Certified correlations of a spin-½ Heisenberg strip with four sites, one triangle and two pendant spins per cell

Each cell n ∈ ℤ has spins aₙ, bₙ, cₙ and dₙ of length ½ (ħ = 1), and

H = Σₙ [aₙ·bₙ + aₙ·cₙ + cₙ·aₙ₊₁ + aₙ·aₙ₊₁ + cₙ·dₙ].

Bound the mean of O = aₙ·aₙ₊₁, averaged over n, in every ground state, and then other correlations.

Bounds, including those on probabilities, are rounded outwards (lower ones down, upper ones up). Widths and probabilities come from the printed bounds.

The spectrum of O runs from −0.75 to 0.25. A matrix-product state of bond dimension χ = 48 has energy at most U = −1.741 per cell. A ground state of H is a trial state for H + tΣₙO, so if that operator's energy is at least L(t), then t⟨O⟩ ≥ L(t) − U.

For t = 1, that operator is the sum of the translates of

K = a₁·b₁ + a₁·c₁ + c₁·a₂ + 2 a₁·a₂ + c₁·d₁.

The sectors of K begin at −2.3835 for total spin ½, −1.358 for 3/2 and 1.5 for 5/2. The lowest is a root of 16λ⁴ + 48λ³ + 16λ² − 20λ − 5. So ⟨O⟩ ≥ (−2.384 + 1.741)/1 ≥ −0.643.

For t = −0.5, take

K = 0.1 a₁·b₁ + 0.9 a₂·b₂ + 0.6 a₁·c₁ + 0.4 a₂·c₂ + c₁·a₂ + 0.5 a₁·a₂ + c₁·d₁.

The sectors of K begin at −1.729 for total spin ½, −1.644 for 3/2, −0.886 for 5/2 and 1.125 for 7/2. So ⟨O⟩ ≤ (−1.729 + 1.741)/(−0.5) ≤ −0.024.

Averaged over translations, any state's density matrix on the consecutive sites a₁, b₁, c₁, d₁, a₂, b₂, c₂, d₂, a₃, b₃, c₃ (written a₁…c₃) has equal marginals on its first and last seven spins. Minimizing the energy over all such matrices, at round values of t picked with hindsight from the optimization below, gives:

t | L(t) | ⟨O⟩
−0.5 | −1.705 | ≤ −0.072
−0.2 | −1.7214 | ≤ −0.098
−0.1 | −1.7326 | ≤ −0.084
0.1 | −1.7650 | ≥ −0.240
0.2 | −1.7865 | ≥ −0.228
0.5 | −1.870 | ≥ −0.258

With t optimized for each side (in places only coarsely), and shown rounded, the interval closes as follows. Each row rests on separate certificates, which are not printed. Widths are fractions of the operator's spectral range.

best cluster tried of each length, by L(0) | L(0) | best t found (lower, upper) | ⟨O⟩ | width | time
a₁…a₂ | −1.869 | 0.914, −0.81 | −0.642 to 0.111 | 75% | 0.3 s
a₁…b₂ | −1.850 | 0.86, −0.665 | −0.640 to 0.053 | 69% | 0.04 s
a₁…c₂ | −1.836 | 0.844, −0.603 | −0.639 to −0.049 | 59% | 0.06 s
a₁…d₂ | −1.812 | 0.69, −0.48 | −0.627 to −0.062 | 57% | 0.1 s
a₁…a₃ | −1.752 | 0.268, −0.265 | −0.256 to −0.087 | 17% | 0.2 s
d₁…a₄ | −1.7485 | 0.213, −0.213 | −0.238 to −0.095 | 14% | 0.7 s
a₁…c₃ | −1.7471 | 0.20, −0.20 | −0.228 to −0.098 | 13% | 14 s

Without any U, a₁…c₃ allows −0.501 to 0.25; with U = −0.87499 (χ = 1), −0.501 to 0.25; with U = −1.58 (χ = 2), −0.444 to 0.132; with U = −1.7 (χ = 4), −0.336 to 0.008.

The same method bounds other means. The last two columns, from the density matrix that gives L(0) and from the trial state, are uncertified.

operator | spectral range | proved on a₁…c₃ | width | at L(0) | trial state
aₙ·bₙ | 1 | −0.662 to −0.579 | 8.3% | −0.625 | −0.634
aₙ·cₙ | 1 | −0.196 to −0.074 | 12% | −0.134 | −0.146
aₙ·aₙ₊₁ | 1 | −0.228 to −0.098 | 13% | −0.162 | −0.131
cₙ·dₙ | 1 | −0.717 to −0.662 | 5.5% | −0.692 | −0.685
bₙ·cₙ | 1 | 0.055 to 0.149 | 9.4% | 0.105 | 0.115
bₙ·aₙ₊₁ | 1 | 0.079 to 0.171 | 9.2% | 0.128 | 0.104
dₙ·cₙ₊₁ | 1 | −0.084 to 0.016 | 10% | −0.035 | −0.030
cₙ·cₙ₊₁ | 1 | −0.015 to 0.075 | 9.0% | 0.034 | 0.029
bₙ·cₙ₊₁ | 1 | −0.064 to 0.048 | 11% | 0.001 | −0.027

These averages over n have consequences. The spins aₙ and bₙ are entangled for at least some n, as −0.579 < −0.25, the limit for separable states, and form a singlet with mean probability 82.9 to 91.2%. The spins cₙ and dₙ are entangled for at least some n, as −0.662 < −0.25, and form a singlet with mean probability 91.2 to 96.7%. The signs of ⟨dₙ·cₙ₊₁⟩, ⟨cₙ·cₙ₊₁⟩ and ⟨bₙ·cₙ₊₁⟩ stay open.